Frustrating spins 1 on a 7-site fragment of the face-centred cubic lattice

All 7 sites have spin s = 1. H = Σ J Sᵢ·Sⱼ over 12 bonds:
J = 3 on 1–4, 2–7, 3–7, 4–7, 5–7, 6–7
J = 1 on 1–2, 1–3
J = x on 2–4, 2–5, 3–4, 3–6
As x rises from 0, bound the first point x* at which the ground state's total spin changes.

Bounds are rounded outwards (lower ones down, upper ones up), and the intercepts and slopes of the states' lines are rounded up. Percentages come from the printed bounds.

Write H = A + xB. For x ≤ 0, Lieb–Mattis applies to the sublattices {1,7} and {2…6}, of spins 2×1 = 2 and 5×1 = 5, so S = 3. Let E be the lowest energy with S = 3, and F that of the other 7 sectors. Certified diagonalization (<0.1 s) gives, at x = 0:
S | multiplets | energy ≥ | slope ⟨B⟩ ≤
0 | 36 | −15.975 | 0.382
1 | 91 | −18.942 | 1.902
2 | 105 | −21.787 | 2.878
3 | 84 | −24.699 | 3.858
4 | 49 | −20.198 | 3.810
5 | 21 | −13.376 | 3.994
6 | 6 | 1.721 | 3.996
The one sector left out has energy ≥ 19.999.

Split B into solvable pieces, with S(…) summing spins:
  S₂·S(4,5) ≥ −1×(2 + 1) = −3; likewise S₃·S(4,6)
So B ≥ −2×3 = −6. By Weyl, F ≥ −21.787 − 6x while E's state at x = 0 gives E ≤ −24.698 + 3.858x, so x* ≥ 2.911/9.858 ≥ 0.295.

E and F are concave, so they lie above their chords and below their states' lines ⟨A⟩ + x⟨B⟩. The spin holds while one of E's lines is under F's chords, and has changed once one of F's lines is under E's chords. A coarse scan first finds the spin changed at x = 1.5, so start there.
x = 1.5: E ≥ −19.085 with line −24.25 + 3.444x, and F ≥ −20.007 (S = 1) with line −17.264 − 1.828x.
  −24.25 + 3.444x minus F's chord is −2.463 at 0 and 0.923 at 1.5, so x* ≥ 1.5×2.463/3.386 ≥ 1.09.
  −17.264 − 1.828x minus E's chord is 7.435 at 0 and −0.921 at 1.5, so x* ≤ 1.5×7.435/8.356 ≤ 1.34.
x = 1.2: E ≥ −20.155 with line −24.54 + 3.656x, and F ≥ −19.955 (S = 2) with line −20.884 + 0.776x.
  [0, 1.2] is safe: at worst, at 1.2, −20.152 < −19.955.
  −24.54 + 3.656x minus F's chord is −0.1978 at 1.2 and 0.951 at 1.5, so x* ≥ 1.2 + 0.3×0.1978/1.1488 ≥ 1.251.
  −20.884 + 0.776x minus E's chord is 0.2022 at 1.2 and −0.635 at 1.5, so x* ≤ 1.2 + 0.3×0.2022/0.8372 ≤ 1.273.
x = 1.28: E ≥ −19.8635 with line −24.4927 + 3.6167x, and F ≥ −19.8943 (S = 2) with line −20.8193 + 0.7228x.
  −24.4927 + 3.6167x minus F's chord is −0.19766 at 1.2 and 0.030976 at 1.28, so x* ≥ 1.2 + 0.08×0.19766/0.228636 ≥ 1.2691.
  −20.8193 + 0.7228x minus E's chord is 0.20306 at 1.2 and −0.030616 at 1.28, so x* ≤ 1.2 + 0.08×0.20306/0.233676 ≤ 1.2696.

So 1.2691 ≤ x* ≤ 1.2696. The width is 0.039% of the lower end, and Weyl's bound reached 23% of that end. To first order in x, S = 0 would cross at (−15.975 + 24.699)/(3.858 − 0.382) ≈ 2.51. Classical spins start to cant near 1.20. Further diagonalization finds a ground state with S = 2 at x = 1.28; S = 1 at x = 1.5; S = 0 at x = 2 and 3; S = 1 at x = 5 and 10.